Ranking 4 shapes of H₇⁶⁺

Shape I: Sites 1–7 are fixed at (0,1,2), (1,0,1), (1,2,3), (2,1,0), (2,3,2), (3,2,1) and (4,3,0), in units of 1.8/√3.
Shape II: Sites 1–7 are fixed at (0,1,0), (1,0,1), (2,1,2), (3,2,1), (4,3,2), (5,4,1) and (6,3,0), in units of 1.8/√3.
Shape III: Sites 1–7 are fixed at (0,2,1), (1,1,0), (1,3,2), (2,0,1), (2,4,1), (3,1,2) and (4,2,1), in units of 1.8/√3.
Shape IV: Sites 1–7 are fixed at (0,0,1), (1,1,2), (2,2,1), (3,1,0), (4,0,1), (5,1,2) and (6,2,1), in units of 1.8/√3.
Each site holds a proton. An electron in ℝ³ has H = −½Δ − Σ Zᵢ/rᵢ in atomic units, Zᵢ being the 7 charges and rᵢ its distances to them. How do I, II, III and IV rank by the ground energy E, and by E + U with the nuclear repulsion U?

Bounds are rounded outwards (lower ones down, upper ones up). Differences and the percentage come from the printed bounds.

First, each one's point group, its repulsion, and the upper bound from an atomic orbital exp(−Zᵢrᵢ) on the best site:
I (Cs): U = 7/1.8 + 8/√8.64 + 3/√11.88 + 2/√20.52 + 1/√25.92 is in [8.1188, 8.1189]. Site 6 feels the potential 3/1.8 + 2/2.94 + 1/3.45 ≈ 2.64, and gives E ≤ −3.00.
II (C₂): U = 6/1.8 + 5/√8.64 + 2/√11.88 + 2/√20.52 + 2/√25.92 + 1/√34.56 + 2/√37.8 + 1/√43.2 is in [7.0965, 7.0966]. Site 4 feels the potential 2/1.8 + 2/2.94 + 2/3.45 ≈ 2.37, and gives E ≤ −2.77.
III (Cs): U = 6/1.8 + 7/√8.64 + 6/√11.88 + 2/√17.28 is in [7.9366, 7.9367]. Site 2 feels the potential 2/1.8 + 2/2.94 + 2/3.45 ≈ 2.37, and gives E ≤ −2.77.
IV (C₂): U = 6/1.8 + 5/√8.64 + 4/√11.88 + 3/√17.28 + 2/5.4 + 1/√43.2 is in [7.4390, 7.4391]. Site 4 is as in II.

By Lieb's monotonicity theorem, E can't fall if none of the 21 distances shrinks.
E(III) ≤ E(IV): sending III's sites 1–7 to IV's 3, 4, 2, 5, 1, 6, 7 stretches R₃₆ from 2.94 to 4.16, R₃₇ from 3.45 to 5.4, R₅₆ from 3.45 to 5.4 and R₅₇ from 2.94 to 6.57.
E(IV) ≤ E(II): going from one to the other stretches R₁₅ from 4.16 to 5.09, R₁₆ from 5.4 to 6.15, R₂₅ from 3.45 to 4.53, R₂₆ from 4.16 to 5.88, R₂₇ from 5.4 to 6.15, R₃₆ from 3.45 to 4.53 and 1 more.

Write E = −k²/2. Relative to −½Δ + k²/2, each k/rᵢ has the eigenvalue 1/n on the nth shell of Sturmians (hydrogen orbitals with exponent k) about its site. Raising these to 1/(N+1) past shell N can only strengthen the attraction, and dropping them only weaken it, so finite matrices enclose E (Birman–Schwinger). The table has these enclosures, and how many of the 6 pairs they order.
N | I | II | III | IV | by E | by E+U | time
2 | [−4.66, −1.92] | [−4.64, −1.68] | [−4.64, −1.85] | [−4.64, −1.77] | 0 | 0 | 0.2 s
4 | [−3.42, −2.95] | [−3.21, −2.43] | [−3.33, −2.90] | [−3.27, −2.64] | 0 | 1 | 0.2 s
6 | [−3.325, −3.254] | [−3.02, −2.82] | [−3.242, −3.178] | [−3.14, −3.01] | 5 | 6 | 0.4 s
8 | [−3.312, −3.288] | [−2.983, −2.932] | [−3.229, −3.207] | [−3.112, −3.079] | 6 | 6 | 1.8 s
10 | [−3.308, −3.296] | [−2.975, −2.953] | [−3.225, −3.214] | [−3.107, −3.091] | 6 | 6 | 6.7 s

With the best bounds above, the differences in E are III − I in [0.071, 0.094], IV − III in [0.107, 0.134] and II − IV in [0.116, 0.154]. So I < III < IV < II. The widest enclosure is 6.9% of the least difference between I and II, 0.321. The differences in E + U are IV − II in [0.188, 0.227], III − IV in [0.363, 0.391] and I − III in [0.088, 0.112]. So II < IV < III < I.